Exactly solvable pieces for the spin-1/2 Heisenberg model on the bilayer Shastry–Sutherland lattice, J = (1, 1, 1)

Spins 1/2 sit on the infinite bilayer Shastry–Sutherland lattice. Its 2D cell has eight sites (A1 to A8), and A2(0,1) is A2 shifted by (0,1) cells. Each cell's 24 bonds form three symmetry classes:
class 1, J₁ = 1: A1–A2, A1–A2(0,1), A1–A3, A1–A3(−1,0), A2–A4, A2–A4(−1,0), A3–A4, A3–A4(0,1), A5–A6, A5–A6(1,0), A5–A8, A5–A8(0,−1), A6–A7, A6–A7(0,−1), A7–A8, A7–A8(−1,0) (in a layer, making separate nets)
class 2, J₂ = 1: A1–A4(−1,1), A2–A3, A5–A7(1,−1), A6–A8 (in a layer, making dimers)
class 3, J₃ = 1: A1–A7, A2–A6, A3–A8, A4–A5 (rungs, making dimers)
H = Σ J Sᵢ·Sⱼ counts each bond once, with ħ = 1. Bound the ground-state energy per site, e.

Decimal bounds are rounded outwards (lower ones down, upper ones up). Gaps and percentages come from the printed numbers.

Let cₖ be the mean of ⟨S·S⟩ over class k. The classes have 2, 1/2 and 1/2 bonds per site, so e = 2c₁ + (1/2)c₂ + (1/2)c₃. An operator inequality on a small piece, averaged over its symmetry copies, constrains c₁, c₂ and c₃ in any state. Minimizing e under such constraints gives a lower bound. A piece's sites are numbered as listed, and a sum of spins shares its letter with its quantum number.

Single bonds allow −3/4 ≤ c₁, c₂, c₃ ≤ 1/4, so e ≥ −9/4, with the optimum c = (−3/4, −3/4, −3/4).

Stars.
(a) On the six-arm star {A1, A2, A3, A7, A2(0,1), A3(−1,0), A4(−1,1)}, K = S₂+…+S₇ and T = S₁+K give S₁·K = (1/2)T(T+1) − (1/2)K(K+1) − 3/8, with minimum −2 at (K, T) = (3, 5/2) (next −3/2 at (2, 3/2), then −1 at (1, 1/2)). Its bonds 1–2, 1–3, 1–5, 1–6 (class 1), 1–7 (class 2) and 1–4 (class 3) give 4c₁ + c₂ + c₃ ≥ −2, which the last optimum's −9/2 violates.
By (a), e = (1/2)(4c₁ + c₂ + c₃) ≥ −1, now at c = (−3/8, −1/4, −1/4).

Simplices.
(b) On the triangle {A1, A2, A3}, T = S₁+S₂+S₃ gives S₁·S₂ + S₁·S₃ + S₂·S₃ = (1/2)T(T+1) − 9/8, with minimum −3/4 at T = 1/2 (next 3/4 at 3/2). Its bonds 1–2, 1–3 (class 1) and 2–3 (class 2) give 2c₁ + c₂ ≥ −3/4, which the last optimum's −1 violates.
They gain nothing, as c = (−1/4, −1/4, −3/4) has the same energy and satisfies the earlier ones and the one inequality kept for these pieces.

Complete multipartite pieces gain nothing, as c = (−1/4, −1/4, −3/4) still satisfies all 3 inequalities kept for these pieces, which aren't listed here.

Pieces with weighted inner bonds.
(c) On the tailed triangle {A1, A7, A2, A3}, K = S₃+S₄, L = S₂+K and T = S₁+L give 2S₁·L + S₃·S₄ = T(T+1) − L(L+1) + (1/2)K(K+1) − 3/2, with minimum −9/4 at (K, L, T) = (0, 1/2, 0) and (1, 3/2, 1) (next −5/4 at (1, 1/2, 0)). Its bonds 1–3, 1–4 (class 1), 3–4 (class 2) and 1–2 (class 3), counted with their weights, give 4c₁ + c₂ + 2c₃ ≥ −9/4, which the last optimum's −11/4 violates.
(d) On the 6-site piece {A1, A7, A2(0,1), A3(−1,0), A2, A3}, K = S₅+S₆, L = S₂+S₃+S₄+K and T = S₁+L give 2S₁·L + S₅·S₆ = T(T+1) − L(L+1) + (1/2)K(K+1) − 3/2, with minimum −13/4 at (K, L, T) = (0, 3/2, 1) and (1, 5/2, 2) (next −9/4 at (0, 1/2, 0) and (1, 3/2, 1)). Its bonds 1–3, 1–4, 1–5, 1–6 (class 1), 5–6 (class 2) and 1–2 (class 3), counted with their weights, give 8c₁ + c₂ + 2c₃ ≥ −13/4, which the last optimum's −15/4 violates.
(e) On the 7-site piece {A1, A7, A2, A3, A4(−1,1), A2(0,1), A3(−1,0)}, K = S₃+S₄, L = S₆+S₇, M = S₅+L, N = S₂+K+M and T = S₁+N give 6S₁·N + 2S₅·L + 3S₃·S₄ = 3T(T+1) − 3N(N+1) + M(M+1) − L(L+1) + (3/2)K(K+1) − 21/4, with minimum −41/4 at (K, L, M, N, T) = (0, 1, 1/2, 1, 1/2), (0, 1, 3/2, 2, 3/2), (1, 1, 1/2, 2, 3/2) and (1, 1, 3/2, 3, 5/2) (next −33/4 at (0, 0, 1/2, 1, 1/2) and (1, 0, 1/2, 2, 3/2)). Its bonds 1–3, 1–4, 1–6, 1–7, 5–6, 5–7 (class 1), 1–5, 3–4 (class 2) and 1–2 (class 3), counted with their weights, give 28c₁ + 9c₂ + 6c₃ ≥ −41/4, which the last optimum's −55/4 violates.
By (c), (d) and (e), e = (1/24)(4c₁ + c₂ + 2c₃) + (1/12)(8c₁ + c₂ + 2c₃) + (1/24)(28c₁ + 9c₂ + 6c₃) ≥ −3/32 − 13/48 − 41/96 = −19/24, now at c = (−1/4, 1/12, −2/3).

Trial states give upper bounds.
Put A2, A3, A5 and A7 down and A1, A4, A6 and A8 up in every cell. Then 16 of 16, 0 of 4 and 4 of 4 bonds are antiparallel, so c = (−1/4, 1/4, −1/4) and e ≤ −1/2 = −0.5.
On each antiparallel bond, with i up and j down, now apply exp(−2iθ SˣᵢSʸⱼ), and write s = sin θ, u = cos θ. These gates commute, and a partner of spin S shortens a site's mean spin by u^(2S). Summing 2S over a site's partners gives m = 5. With g = uᵐ⁻¹, a gated bond's ⟨S·S⟩ is multiplied by gᵢgⱼ + s(gᵢ + gⱼ), and any other's by u^(2S) for each partner that its ends don't share:
  c₁ = −(1/4)u⁸ − (1/2)su⁴
  c₂ = (1/4)u⁶
  c₃ = −(1/4)u⁸ − (1/2)su⁴
At s = 0.24, c ≈ (−0.30376, 0.20924, −0.30376) and e ≤ −0.6547.
Or isolate the squares {A1, A6, A2, A7} and {A3, A5, A4, A8}, repeated in every cell. Rotation-averaged ground states make all other bonds vanish. On {A1, A6, A2, A7}, K = S₁+S₂, L = S₃+S₄ and T = K+L give K·L = (1/2)T(T+1) − (1/2)L(L+1) − (1/2)K(K+1), with minimum −2 at (K, L, T) = (1, 1, 0). So e ≤ (−2 × 2)/8 = −1/2 = −0.5.

Each row keeps the pieces above it, except in the last column. Gaps run from the exact fractions above to the −0.6547 of the gated state, relative to its magnitude.
pieces added | inequalities kept for these pieces (the strongest for each left side) | e ≥ | gap | e ≥ from these and single bonds
single bonds | 6 | −2.2500 | 244% | −2.2500
stars | 13 | −1.0000 | 53% | −1.0000
simplices | 1 | −1.0000 | 53% | −1.2500
complete multipartite pieces | 3 | −1.0000 | 53% | −1.5000
pieces with weighted inner bonds | 53 | −0.7917 | 21% | −0.7917
The last column also rests on:
  4c₁ ≥ −2, from equal weights on the square {A1, A4, A2, A3} (opposite corners first)
  2c₂ + 2c₃ ≥ −2, from equal weights on the square {A1, A5(−1,1), A7, A4(−1,1)} (opposite corners first)
  for simplices, e = (1/2)(−c₂) + (1/2)c₃ + (2c₁ + c₂) ≥ −1/8 − 3/8 − 3/4 = −5/4
  for complete multipartite pieces, e = (1/2)(4c₁) + (1/4)(2c₂ + 2c₃) ≥ −1 − 1/2 = −3/2
Of the inequalities kept in all rows together, 63 aren't printed above, as no bound in the table needs them.

So −0.7917 ≤ e ≤ −0.6547. The gated state leaves slack 0.6367 in (c), 0.4216 in (d) and 1.8053 in (e). Multiplied by 1/24, 1/12 and 1/24, that is 19%, 26% and 55% of the gap of 0.1370. With e ≤ −0.6547, single bonds and the lettered inequalities force −0.500 ≤ c₁ ≤ 0.048.

Varying J₂ alone also uses:
  3c₁ + 2c₂ + 2c₃ ≥ −9/4, from weights 2 (1–2, 1–3, 1–4) and 1 (3–4) on the tailed triangle {A1, A7, A2(0,1), A4(−1,1)}
  4c₁ + 3c₂ + 2c₃ ≥ −11/4, from weights 2 (1–2, 1–3, 1–4, 1–5) and 1 (4–5) on the 5-site piece {A1, A7, A4(−1,1), A2, A3}
The bound is then a broken line:
J₂ | optimal c | e ≥
0 to 1/2 | (−1/4, 1/4, −3/4) | −7/8 + (1/8)J₂
1/2 to 5/4 | (−1/4, 1/12, −2/3) | −5/6 + (1/24)J₂
5/4 to 53/38 | (−7/44, −7/44, −8/11) | −15/22 − (7/88)J₂
53/38 to 3/2 | (−1/8, −3/8, −9/16) | −17/32 − (3/16)J₂
3/2 to 2 | (−1/8, −1/2, −3/8) | −7/16 − (1/4)J₂